Counting the levels of a Coulomb-plus-two-thirds-power potential for charmonium

In the continuum in three dimensions, H = −0.625∇² + V(r), in GeV and GeV⁻¹, for two quarks of mass 1.6, with V(r) = −0.4/r + 0.4r^(2/3). For E = 2.2, 1.9 and 1.5, limit the number N(ℓ) of levels below E with angular momentum ℓ, and the total Σ(2ℓ + 1)N(ℓ).

Limits and their constants are rounded outwards to the digits shown (lower ones down, upper ones up), before being turned into whole counts. The tables' limits and the percentages come from the printed numbers.

In t = ln r, N(ℓ) counts the levels of −d²/dt² − q below −λ², where λ = ℓ + ½ and q = r²(E − V)/0.625. At E = 2.2, q = 0.32(2r + 11r² − 2r^(8/3)), which peaks at r ≈ 8.5 and vanishes at 13.2. As q ≤ 67.18 ≤ 8.5², only ℓ ≤ 7 can count (Hardy). Each nodal interval needs its own share of ∫q₊^p dt, where q₊ = max(q, 0) (Bargmann for p = 1, otherwise Glaser–Martin–Grosse–Thirring):
∫q₊ dt ≈ 81.546, times 1/2, gives N ≤ 40.78/λ
∫q₊² dt ≈ 3682.8, times 3/16, gives N ≤ 690.6/λ³
∫q₊⁴ dt ≈ 1.1466×10⁷, times 945/8192, gives N ≤ 1323000/λ⁷
∫√q₊ dt ≈ 15.730, times 2/π, gives N ≤ 10.02, as V is monotonic (Calogero–Cohn)
Solvable wells in t, with y ∝ r^b, give both limits. Morse's c + A(2y − y²) has ⌈(√A − √(λ² − c))/|b| − ½⌉ levels. Pöschl and Teller's c + Ay/(1 + y)² has ⌈(√(A + b²/4) − 2√(λ² − c))/b − ½⌉ levels. A negative count means none. Interval arithmetic proves:
(a) Aimed at ℓ = 5, y = (r/8.5)^(3/2) allows q ≥ −11.85 + 79(2y − y²), so N ≥ ⌈5.425 − 2√(λ² + 11.85)/3⌉.
(b) Aimed at ℓ = 0, y = (r/8.1)^(3/2) allows q ≥ −4.42 + 65(2y − y²), so N ≥ ⌈4.874 − 2√(λ² + 4.42)/3⌉.
(c) Aimed at ℓ = 5, y = (r/7.7)⁴ allows q ≤ 19.18 + 220y/(1 + y)², so N ≤ ⌈3.242 − √(λ² − 19.18)/2⌉ for λ² > 19.18.
(d) Aimed at ℓ = 0, y = (r/8.5)^(5/4) allows q ≤ 0.01 + 68(2y − y²), so N ≤ ⌈6.097 − 4√(λ² − 0.01)/5⌉.
The table has the three integral limits that depend on λ, which are to be rounded down, and the lettered ones, which are to be rounded up. Then come the range that all the limits prove, Calogero and Cohn's included, and the true N from a validated node count.
ℓ | p=1 | p=2 | p=4 | (a) | (b) | (c) | (d) | proved | N
0 | 81.6 | 5530 | 170000000 | 3.10 | 3.43 | none | 5.71 | 4–6 | 5
1 | 27.2 | 205 | 77500 | 2.92 | 3.15 | none | 4.90 | 4–5 | 4
2 | 16.4 | 44.2 | 2170 | 2.58 | 2.69 | none | 4.10 | 3–5 | 3
3 | 11.7 | 16.2 | 206 | 2.15 | 2.15 | none | 3.30 | 3–4 | 3
4 | 9.07 | 7.58 | 35.5 | 1.64 | 1.56 | 2.73 | 2.50 | 2–3 | 2
5 | 7.42 | 4.16 | 8.70 | 1.09 | 0.94 | 1.58 | 1.70 | 2 | 2
6 | 6.28 | 2.52 | 2.70 | 0.52 | 0.31 | 0.85 | 0.90 | 1 | 1
7 | 5.44 | 1.64 | 0.992 | −0.08 | −0.32 | 0.20 | 0.10 | 0 | 0
The total, 106, is bracketed by 4 + 12 + 15 + 21 + 18 + 22 + 13 = 105 and 6 + 15 + 25 + 28 + 27 + 22 + 13 = 136. For ℓ ≤ 7, Bargmann alone allows 630, and all the integrals 293. Numerically, as λ rises from ½, N drops at λ ≈ 0.72, 2.41, 4.10, 5.76 and 7.39. These have Σλ ≈ 20.38 and Σλ³ ≈ 678.0, which are 50% and 98% of their Lieb–Thirring limits, 40.78 and 690.6.

At E = 1.9, q = 0.16(4r + 19r² − 4r^(8/3)), which peaks at r ≈ 6.9 and vanishes at 10.7. As q ≤ 38.72 ≤ 6.5², only ℓ ≤ 5 can count. The integrals are about 47.450, 1231.8, 1272800 and 12.149, so N ≤ 23.73/λ, 231.0/λ³, 146900/λ⁷ and 7.74.
(a) Aimed at ℓ = 4, y = (r/6.9)^(3/2) allows q ≥ −7.33 + 46(2y − y²), so N ≥ ⌈4.021 − 2√(λ² + 7.33)/3⌉.
(b) Aimed at ℓ = 0, y = (r/6.5)^(3/2) allows q ≥ −1.91 + 36(2y − y²), so N ≥ ⌈3.500 − 2√(λ² + 1.91)/3⌉.
(c) Aimed at ℓ = 4, y = (r/6.4)⁴ allows q ≤ 12.97 + 112y/(1 + y)², so N ≤ ⌈2.193 − √(λ² − 12.97)/2⌉ for λ² > 12.97.
(d) Aimed at ℓ = 0, y = (r/6.9)^(5/4) allows q ≤ 0.01 + 39(2y − y²), so N ≤ ⌈4.496 − 4√(λ² − 0.01)/5⌉.
ℓ | p=1 | p=2 | p=4 | (a) | (b) | (c) | (d) | proved | N
0 | 47.5 | 1850 | 18900000 | 2.18 | 2.52 | none | 4.11 | 3–5 | 3
1 | 15.9 | 68.5 | 8600 | 1.95 | 2.14 | none | 3.30 | 3–4 | 3
2 | 9.50 | 14.8 | 241 | 1.56 | 1.59 | none | 2.50 | 2–3 | 2
3 | 6.78 | 5.39 | 22.9 | 1.07 | 0.99 | none | 1.70 | 2 | 2
4 | 5.28 | 2.54 | 3.94 | 0.51 | 0.36 | 0.85 | 0.90 | 1 | 1
5 | 4.32 | 1.39 | 0.97 | −0.07 | −0.29 | 0.12 | 0.10 | 0 | 0
The total, 45, is bracketed by 3 + 9 + 10 + 14 + 9 = 45 and 5 + 12 + 15 + 14 + 9 = 55.

At E = 1.5, q = 0.16(4r + 15r² − 4r^(8/3)), which peaks at r ≈ 4.9 and vanishes at 7.65. As q ≤ 16.43 ≤ 4.5², only ℓ ≤ 3 can count. The integrals are about 20.592, 225.51, 41877 and 8.2031, so N ≤ 10.30/λ, 42.29/λ³, 4831/λ⁷ and 5.23.
(a) Aimed at ℓ = 2, y = (r/4.9)^(3/2) allows q ≥ −2.58 + 19(2y − y²), so N ≥ ⌈2.405 − 2√(λ² + 2.58)/3⌉.
(b) Aimed at ℓ = 0, y = (r/4.7)^(3/2) allows q ≥ −0.84 + 16(2y − y²), so N ≥ ⌈13/6 − 2√(λ² + 0.84)/3⌉.
(c) Aimed at ℓ = 2, y = (r/4.9)^(5/4) allows q ≤ 0.43 + 16(2y − y²), so N ≤ ⌈2.700 − 4√(λ² − 0.43)/5⌉ for λ² > 0.43.
(d) Aimed at ℓ = 0, y = (r/4.6)^(5/4) allows q ≤ 0.01 + 17(2y − y²), so N ≤ ⌈2.7985 − 4√(λ² − 0.01)/5⌉.
ℓ | p=1 | p=2 | p=4 | (a) | (b) | (c) | (d) | proved | N
0 | 20.6 | 339 | 619000 | 1.28 | 1.47 | none | 2.41 | 2–3 | 2
1 | 6.87 | 12.6 | 283 | 0.93 | 0.99 | 1.63 | 1.61 | 1–2 | 2
2 | 4.12 | 2.71 | 7.92 | 0.42 | 0.39 | 0.78 | 0.81 | 1 | 1
3 | 2.95 | 0.99 | 0.76 | −0.17 | −0.25 | −0.05 | −0.0003 | 0 | 0
The total, 13, is bracketed by 2 + 3 + 5 = 10 and 3 + 6 + 5 = 14.